Eight spin-½ electrons on Haldane's sphere at 2l = 17 with Coulomb repulsion in the n = 1 level, total spin 2

N = 8 spin-½ electrons share the 18 orbitals of one Landau level on a sphere, a finite shell with l = 17/2. That is the value 2l = (5/2) N − 3 of Halperin's singlet ν = 2/5 state. With n_m the number of pairs of angular momentum 2l − m (spin triplets for odd m, singlets otherwise), and Haldane's pseudopotentials V_m as coefficients,
H = 0.6987 n₀ + 0.4861 n₁ + 0.5466 n₂ + 0.3859 n₃ + 0.3274 n₄ + 0.293 n₅ + 0.2697 n₆ + 0.2527 n₇ + 0.2398 n₈ + 0.2298 n₉ + 0.2219 n₁₀ + 0.2156 n₁₁ + 0.2106 n₁₂ + 0.2067 n₁₃ + 0.2037 n₁₄ + 0.2016 n₁₅ + 0.2002 n₁₆ + 0.1995 n₁₇.
These are the rounded values for 1/r (in units of e²/εℓ) in the n = 1 Landau level, with r the chord in magnetic lengths ℓ and radius √(15/2). There is no neutralizing background. Bound the lowest energy E with total spin S = 2.

Bounds are rounded outwards (lower ones down, upper ones up), and the certificate's constant down. Gaps come from the printed numbers, and the shares of the excess are rounded to sum to 100%.

The 18 numbers n_m ≥ 0 sum to 28, of which S(S + 1)/2 + 3N(N − 2)/8 = 21 are triplets. Spread evenly over the pair states they give 9.625, the mean energy of all 2,267,460 states with S = S_z = 2. The best S = 2 vector in 86,408 occupation states (20 s) gives E ≤ 8.491. Gaps to the upper bound are given as shares of the 1.134 gained below that mean.

Minimizing ⟨H⟩ over mean n_m, under conditions that every state obeys, bounds E from below. The rank-k density multipole has the square G_k = 8 + 2 Σ R_k(m) n_m ≥ 0, where the 6j symbol in R_k(m) = 18(−1)^m{17/2 17/2 17−m; 17/2 17/2 k} makes it a polynomial in x = (17 − m)(18 − m)/161.5 − 1: R₁ = x, R₂ = (969 x² + 6 x − 323)/640. The spin density gives G′_k = 24 + 2 (Σ_triplet − 3 Σ_singlet) R_k n_m ≥ 0.
With G₁ alone, the minimum 7.757 has n₅ = 321/23, n₆ = 7 and n₇ = 162/23, where R₁ ≈ −0.034, −0.183, −0.319 and G₁ = 0.
With G₁ and G₂ alone, the minimum 8.272 has n₁ ≈ 1.87, n₄ = 7, n₅ ≈ 13.42 and n₁₇ ≈ 5.71, where R₂ ≈ 0.211, −0.479, −0.503, 1.000 and G₁ = G₂ = 0.
With G₁, …, G₃ alone, the minimum 8.285 has n₁ ≈ 3.34, n₅ ≈ 15.67, n₆ ≈ 3.91, n₁₆ ≈ 3.09 and n₁₇ ≈ 1.98, where R₃ ≈ −0.211, 0.036, 0.252, −0.926, −1.000 and G₁ = G₂ = G₃ = 0.
With G₁, …, G₅ alone, the minimum 8.288 has n₁ ≈ 3.17, n₄ ≈ 0.379, n₅ ≈ 17.83, n₆ ≈ 0.888, n₁₄ ≈ 3.50 and n₁₆ ≈ 2.24, where R₅ ≈ −0.465, 0.281, −0.009, −0.274, −0.117, −0.814 and G₁ = G₂ = G₃ = G₅ = 0.
Each row gives the bound, and the multipole that its minimum violates most (relative to its constant term), both from unrounded n_m.
conditions | E ≥ | gap | worst multipole | time
G_k, k ≤ 1 | 7.757 | 65% | G₂ = −17 | 2 ms
G_k, k ≤ 2 | 8.272 | 19% | G₇ = −11 | 2 ms
G_k, k ≤ 3 | 8.285 | 18% | G₁₁ = −6.7 | 2 ms
G_k, k ≤ 4 | 8.285 | 18% | G₁₁ = −6.7 | 2 ms
G_k, k ≤ 5 | 8.288 | 18% | G′₂ = −18 | 4 ms
G_k, k ≤ 6 | 8.293 | 17% | G₁₁ = −5.6 | 4 ms
G_k, k ≤ 8 | 8.297 | 17% | G₁₂ = −2.0 | 7 ms
G_k, k ≤ 10 | 8.297 | 17% | G₁₂ = −2.0 | 7 ms
G_k, k ≤ 12 | 8.297 | 17% | G′₂ = −0.74 | 8 ms
all G_k, G′_k | 8.297 | 17% | all ≥ 0 | 40 ms
Onsager's choice, subtracting the potential's own multipole expansion, gives 7.454 (gap 91%).

A rounded certificate for the full linear program subtracts
0.101 G₁ + 0.037 G₂ + 0.005 G₃ + 0.003 G₅ + 0.003 G₆ + 0.001 G₇
from H, leaving the constant −1.20000 and pair energies ≥ 0.33894. So E ≥ 28·0.33894 − 1.20000 ≥ 8.290. The best trial state's excess of 0.201 over that sits, by unrounded values, in G₂ (24%), G₃ (22%), n₃ (21%), G₅ (9%), G₆ (8%) and n₂ (6%), with the other 10% in smaller terms. The unrounded certificate, which isn't printed, proves the stronger 8.297.

For cubic O, O†O + OO† has no three-body part, so it constrains the n_m too. Its positivity for O = a†a†a† (T1: 46 blocks up to 6×6, 0.1 s) leaves the bound as it is. Adding O = a†a†a (T2: 51 blocks up to 18×18, 0.3 s) gives 8.396 (gap 8.4%). In all, 8.396 ≤ E ≤ 8.491, with the lower bound from the run with T2, whose own certificate isn't printed.

The mean n_m for m ≤ 9 at each optimum, and the structure factor from all the unrounded n_m (uncertified):
m | x | spread evenly | linear program | + T1, T2 | best trial
0 | 0.89 | 1.43 | 0 | 0.00 | 0.002
1 | 0.68 | 4.53 | 3.01 | 3.41 | 3.88
2 | 0.49 | 1.27 | 0 | 0.00 | 0.10
3 | 0.30 | 3.98 | 0 | 1.66 | 3.06
4 | 0.13 | 1.11 | 2.65 | 3.99 | 2.43
5 | −0.03 | 3.43 | 15.04 | 6.76 | 4.15
6 | −0.18 | 0.94 | 0.44 | 1.28 | 1.34
7 | −0.32 | 2.88 | 0.55 | 2.93 | 3.51
8 | −0.44 | 0.78 | 0.04 | 1.06 | 1.60
9 | −0.55 | 2.33 | 1.08 | 1.81 | 2.65
G_k/8 for k = 1, …, 12, linear program: 0, 0, 0, 3.16, 0, 0, 0, 2.12, 1.80, 0.57, 0, 0.
+ T1, T2: 0.0005, 0.06, 0.66, 1.79, 0.51, 0.36, 0.48, 1.01, 1.28, 1.02, 0.76, 0.68.
Best trial: 0.00, 0.17, 1.09, 0.89, 0.71, 0.63, 0.61, 0.75, 0.90, 0.94, 0.83, 0.77.

The same conditions, spin by spin:
S | E ≥ | E ≤
0 | 8.395 | 8.499
1 | 8.395 | 8.497
2 | 8.396 | 8.491
3 | 8.399 | 8.491
4 | 8.419 | 8.474
No spin is excluded for the ground state. A Zeeman term −B S_z forces S = 4 when B > 0.075.